Smearing bounds for an electron gas in three bands

Point charges Z fill space on a rigid background of charge density −3/(4πr_s³), with Coulomb forces, in Hartree units. We bound the ground-state energy per particle, ε, at r_s = 0.15, 0.6, 15 and 30.

Species | Fixed share | Z | Principal masses | Statistics
A | 0.6 | 1 | 1 | Fermi, eight flavours
B | 0.1 | 1 | 5, 5, 25 | Fermi, two flavours
C | 0.3 | 1 | 8, 8, 40 | Fermi, twelve flavours

Bounds are rounded outwards (lower ones down, upper ones up) unless marked ≈, and each species' trial energy is rounded up. Gaps come from the printed numbers.

Following Lieb and Narnhofer, smear each charge over a radius R, with a share Q(y) of it within yR. By Newton's theorem that lowers the repulsion, and with the self-energies Z²α/R added the electrostatic energy is positive. Here α = (1 + ∫₀¹Q²/y² dy)/2. The background costs ZβR²/(2r_s³) more, with β = ∫₀¹y² dQ. The best R = r_s∛(Zα/β) bounds the potential energy by −cZ^(5/3)/r_s, where c = (3/2)∛(α²β).

(a) The density ∝ y(1 + 4y)(1 − y⁶) has Q = (55/129)y⁴ + (176/129)y⁵ − (22/129)y¹⁰ − (80/129)y¹¹, so Q²/y² = (3025/16641)y⁶ + (19360/16641)y⁷ + (30976/16641)y⁸ − (2420/16641)y¹² − (16544/16641)y¹³ − (28160/16641)y¹⁴ + (484/16641)y¹⁸ + (3520/16641)y¹⁹ + (6400/16641)y²⁰. Then 2α = 1 + 3025/116487 + 2420/16641 + 30976/149769 − 2420/216333 − 8272/116487 − 5632/49923 + 484/316179 + 176/16641 + 6400/349461 = 314269252/258950601, and β = 110/387 + 880/903 − 55/387 − 880/1677 = 20845/35217. So ∛(α/β) = 1.008 and c ≤ 0.9028.

(b) The density ∝ (1 − y)³/y has Q = 10y² − 20y³ + 15y⁴ − 4y⁵, so Q²/y² = 100y² − 400y³ + 700y⁴ − 680y⁵ + 385y⁶ − 120y⁷ + 16y⁸. Then 2α = 1 + 100/3 − 100 + 140 − 340/3 + 55 − 15 + 16/9 = 25/9, and β = 5 − 12 + 10 − 20/7 = 1/7. So ∛(α/β) = 2.134 and c ≤ 0.9762.

(c) The density ∝ y(1 + 2y)(1 − y⁶) has Q = (55/81)y⁴ + (88/81)y⁵ − (22/81)y¹⁰ − (40/81)y¹¹, so Q²/y² = (3025/6561)y⁶ + (9680/6561)y⁷ + (7744/6561)y⁸ − (2420/6561)y¹² − (8272/6561)y¹³ − (7040/6561)y¹⁴ + (484/6561)y¹⁸ + (1760/6561)y¹⁹ + (1600/6561)y²⁰. Then 2α = 1 + 3025/45927 + 1210/6561 + 7744/59049 − 2420/85293 − 4136/45927 − 1408/19683 + 484/124659 + 88/6561 + 1600/137781 = 124595482/102095721, and β = 110/243 + 440/567 − 55/243 − 440/1053 = 12925/22113. So ∛(α/β) = 1.014 and c ≤ 0.9023.

The uniform ball has α = β = 3/5 and c = 9/10, the best of these. Ideal Fermi seas, with the masses' geometric mean, bound the kinetic energy by (0.6 × 0.31194 + 0.1 × 0.027843 + 0.3 × 0.010962)/r_s² ≈ 0.19324/r_s². From above, fermions take the best of a Fermi sea, a polarized one and a polarized determinant of Gaussians on a bcc lattice. The species are either mixed but independent, or apart in neutral domains, and the table has each one's energy per particle.

r_s | 0.15 | 0.6 | 15 | 30
ε ≥, (a) | 2.569 | −0.968 | −0.05933 | −0.02988
ε ≥, (b) | 2.080 | −1.091 | −0.06423 | −0.03233
ε ≥, (c) | 2.573 | −0.968 | −0.05930 | −0.02987
ε ≥, uniform balls | 2.588 | −0.964 | −0.05915 | −0.02979
A mixed | 12.242 (sea) | 0.461 (sea) | −0.03044 (crystal) | −0.01810 (crystal)
B mixed | −0.104 (sea) | −0.304 (crystal) | −0.02459 (crystal) | −0.01275 (crystal)
C mixed | −0.577 (sea) | −0.468 (crystal) | −0.03570 (crystal) | −0.01847 (crystal)
ε ≤, mixed | 7.162 | 0.106 | −0.03143 | −0.01767
A apart | 17.565 (sea) | 0.738 (sea) | −0.03405 (crystal) | −0.02074 (crystal)
B apart | 2.853 (sea) | −0.363 (sea) | −0.04982 (crystal) | −0.02636 (crystal)
C apart | −0.503 (sea) | −0.554 (polarized) | −0.05189 (crystal) | −0.02709 (crystal)
ε ≤, apart | 10.674 | 0.241 | −0.04097 | −0.02320
best gap/(0.9/r_s) | 76% | 71% | 30% | 22%